Weighted cluster bounds for the Hubbard model on the trellis lattice at n = 3/2

Spin-½ electrons move on an infinite two-dimensional lattice with sites A and B in each cell. Each cell's bonds, with the far end's cell offset in brackets, are of three types:
  α (legs): A–A(1,0), B–B(1,0)
  β (rungs): A–B
  γ (between ladders): B–A(0,1), B–A(1,1)
Each site has five bonds.

  H = −Σ_bonds t T_ij + Σ_sites U d_i,

with T_ij = Σ_σ (c†_iσ c_jσ + h.c.), n_i = n_i↑ + n_i↓ and d_i = n_i↑ n_i↓. Here t = 1 and U = 6. There are n = 3/2 electrons per site, or 3 per cell, and e is the ground-state energy per site. How well do clusters of 2 to 8 sites, and stars, bound e from below?

Bounds are rounded outwards (lower ones down, upper ones up), and levels are rounded down unless marked “about”; a tiny safety margin can shift even round values. Unless stated otherwise, gaps and percentages come from the printed numbers.

Single bonds. Sharing each site's terms equally among its bonds writes H − μ Σ n_i, with μ = 9, as a sum of two-site operators h.
  α, 2 per cell: h = −T_12 + 1.2(d_1 + d_2) − 1.8(n_1 + n_2). With N = 0 to 4 electrons the lowest levels are 0, −2.8, −3 − 0.2√109 ≥ −5.0881, −5.2 and −4.8.
  β, 1 per cell: the same h as α.
  γ, 2 per cell: the same h as α.
A cell has ⟨Σ n_i⟩ = 3, so e ≥ [2 × (−5.2) − 5.2 + 2 × (−5.2) + 9 × 3]/2 = 0.5000.

Stars. Give each site its own terms, with μ = 6.5, and half of each of its bonds. Its neighbours then enter through a single orbital 2, with hopping ½√(Σt²).
  Σt² = 5 × 1², so h = −√1.25 T_12 + 6 d_1 − 6.5 n_1, with lowest levels 0, −3.25 − 0.75√21 ≥ −6.6870, −8.4819, −6.75 − 0.25√21 ≥ −7.8957 and −7 for N = 0 to 4.
So e ≥ [2 × (−8.4819) + 6.5 × 3]/2 = 1.2681.

Upper bounds come from trial states. Uncorrelated sites, filled at random so as to minimize just the on-site terms, have energy 3. A Hartree–Fock state in a doubled cell (local spins up to 0.19, hardly any net spin) gives e ≤ 2.0501. Separate strips holding 9/10 of the bonds, in matrix-product states of bond dimension 120, give e ≤ 2.0597. A gap is the distance from a lower bound to 2.0501, relative to the energy 3 − 2.0501 = 0.9499 gained over the uncorrelated sites.

Anderson's clusters. Averaging a ground state over the lattice's symmetries keeps its energy and gives equivalent terms equal means. All sites are equivalent. So if a cluster operator h has the same total coefficient, for each type of term, as one cell of H − μ Σ n_i, then 2e − 3μ = ⟨h⟩, which is at least the lowest level λ of h over all sectors of particle number and Sᶻ. Each bound has its own best μ, and a cluster's means refer to a mixture of the lowest states of h with the right density. Several clusters (I, II, …) may share h, and then their λ add. In equal sharing, each of them counts once for every symmetric copy that it has per cell. The table gives the lower bound on e when each total is shared equally, and when the shares are optimized. Sites are named by position, so B10 is site B of cell (1,0).
row | sites | shape | bonds | largest sector | equal weights | optimized | gap | seconds
(a) | B00 A01 A11; A00 B00 A10 | triangle; path | 1α 2γ; 1α 1β | 9 | 1.1529 | 1.4678 | 61% | 0.1
(b) | A00 B00 B10 A11 | triangle, one dangling site | 1α 1β 2γ | 36 | 1.2276 | 1.5367 | 54% | <0.1
(c) | A00 B00 A10 B10 A11 | triangle, 4-ring | 2α 2β 2γ | 100 | 1.4489 | 1.5655 | 51% | 0.1
(d) | A00 B00 A01 B10 A11 | two triangles, one dangling site | 2α 1β 3γ | 100 | 1.4066 | 1.5558 | 52% | 0.2
(e) | B00 A01 B10 A11 B11 A21 | three triangles, one dangling site | 3α 1β 4γ | 400 | 1.4022 | 1.5951 | 48% | 0.3
(f) | A00 B00 A01 A10 B10 A11 A21 | three triangles, 4-ring | 4α 2β 4γ | 1225 | 1.5646 | 1.6222 | 45% | 0.8
(g) | B00 A01 A10 B10 A11 B20 A21 | four triangles, one dangling site | 4α 1β 5γ | 1225 | 1.4552 | 1.6193 | 45% | 1
(h) | A00 B00 A10 B10 A11 A20 B20 A21 | three triangles, two 4-rings | 5α 3β 4γ | 4900 | 1.5337 | 1.6529 | 42% | 7
(i) | B00 A01 A10 B10 A11 B11 B20 A21 | four triangles, two dangling sites | 4α 2β 5γ | 4900 | 1.4727 | 1.6361 | 44% | 10
With equal weights (e), (h) and (i) each lose to some smaller cluster. Optimized, (c) with 5 sites beats every equal-weight row.

Number the sites as listed, from 1. Row (a) has bonds α 23, γ 12 13 in I and α 13, β 12 in II. Its optimized weights, at μ = 8.41, round to
  h on I = −1.47 T_23 − 2(T_12 + T_13)/2 − 0.68 n_1 − 2.95(n_2 + n_3)/2.
  h on II = −0.53 T_13 − T_12 + 6.32 d_1 + 3.12 d_2 + 2.56 d_3 − 6.92 n_1 − 3.55 n_2 − 2.72 n_3.
With 0, 1, 2, … electrons the lowest levels are about 0.00, −3.62, −7.249, −7.254, −7.259, −7.259, −7.260 on I; 0.00, −7.25, −11.41, −14.10, −15.038, −15.040, −14.38 on II. The proved minima give e ≥ [−7.2601 − 15.0400 + 8.41 × 3]/2 ≥ 1.4649. A separate certificate, not shown, has less rounded coefficients, and its own minima over all particle numbers give 1.4678.

Row (c) has bonds α 13 24, β 12 34, γ 25 45. Its optimized weights, at μ = 8.06, round to
  h = −0.06 T_13 − 1.94 T_24 − (T_12 + T_34)/2 − 2(T_25 + T_45)/2 + 2.84(d_1 + d_3)/2 + 9.2(d_2 + d_4)/2 − 0.04 d_5 − 3.33(n_1 + n_3)/2 − 12.31(n_2 + n_4)/2 − 0.48 n_5.
The levels are about 0.00, −8.39, −15.21, −17.33, −19.14, −20.53, −21.045, −21.048, −21.050, −20.92, −20.24. The proved minimum gives e ≥ [−21.0505 + 8.06 × 3]/2 ≥ 1.5647. A separate certificate with less rounded coefficients gives 1.5655.

Row (e) has bonds α 13 24 46, β 45, γ 12 14 34 36. Its optimized weights, at μ = 8.07, round to
  h = −0.12 T_13 − 1.88(T_24 + T_46)/2 − T_45 − 0.9(T_12 + T_36)/2 − 1.1(T_14 + T_34)/2 + 0.6(d_1 + d_3)/2 + 2.78(d_2 + d_6)/2 + 6.68 d_4 + 1.94 d_5 − 1.12(n_1 + n_3)/2 − 4.06(n_2 + n_6)/2 − 8.4 n_4 − 2.56 n_5.
The levels are about 0.00, −8.91, −13.43, −15.75, −17.80, −19.25, −20.38, −20.73, −21.008, −21.025, −21.017, −20.89, −20.28. The proved minimum gives e ≥ [−21.0247 + 8.07 × 3]/2 ≥ 1.5926. A separate certificate with less rounded coefficients gives 1.5951.

Row (f) has bonds α 14 25 36 67, β 12 45, γ 23 26 56 57. In its certificate, at μ = 6.58, h is the sum over rows of the coefficient times the average of the operators.
operators | equal share | mean at equal shares (uncertified) | optimized coefficient, rounded
T_ij on α bonds, total −2:
  T_14 | 1/4 | 0.75 | −0.33
  T_25 | 1/4 | 0.90 | −0.83
  T_36, T_67 | 1/2 | 0.90 | −0.84
T_ij on γ bonds, total −2:
  T_23, T_57 | 1/2 | 0.34 | −0.84
  T_26, T_56 | 1/2 | 0.21 | −1.16
d_i, total 12:
  d_1, d_4 | 2/7 | 0.62 | 3.11
  d_2, d_5 | 2/7 | 0.51 | 5.9
  d_3, d_7 | 2/7 | 0.54 | 1.42
  d_6 | 1/7 | 0.33 | 1.57
n_i, total −13.16:
  n_1, n_4 | 2/7 | 1.60 | −2.78
  n_2, n_5 | 2/7 | 1.48 | −6.33
  n_3, n_7 | 2/7 | 1.53 | −1.82
  n_6 | 1/7 | 1.28 | −2.23
The terms that leave no choice add −(T_12 + T_45)/2.
The levels are about 0.00, −4.50, −8.37, −10.30, −12.09, −13.59, −14.93, −15.68, −16.29, −16.42, −16.495, −16.496, −16.28, −15.46, −14.32. The proved minimum gives e ≥ [−16.4961 + 6.58 × 3]/2 ≥ 1.6219. A separate certificate with less rounded coefficients gives 1.6222. Equal weights let ⟨n_1⟩ exceed ⟨n_6⟩ by 0.32, and the optimum brings both to about 1.50.

Reweighting (f) gains 0.0576, or 12% of its gap at equal weights. By the unrounded bounds of separate runs, reweighting only d_i gives 70% of that gain, only n_i gives 67% and only T_ij gives 10%. Reweighting all but d_i gives 84%, all but n_i gives 80% and all but T_ij gives 79%.

The gap 0.4279 of (f) splits among the terms of H by the difference of their uncertified means:
term | coefficient per site | mean in the bound | in the best trial state | part of the gap
T_ij on α bonds | −1 | 0.8532 | 0.5125 | 0.341
T_ij on β bonds | −0.5 | 0.8834 | 0.6229 | 0.130
T_ij on γ bonds | −1 | 0.2004 | 0.2890 | −0.089
d_i | 6 | 0.5196 | 0.5272 | 0.046

Result: 1.6529 ≤ e ≤ 2.0501, a gap of 42%. The lower bound comes from row (h), by a separate certificate that is not shown.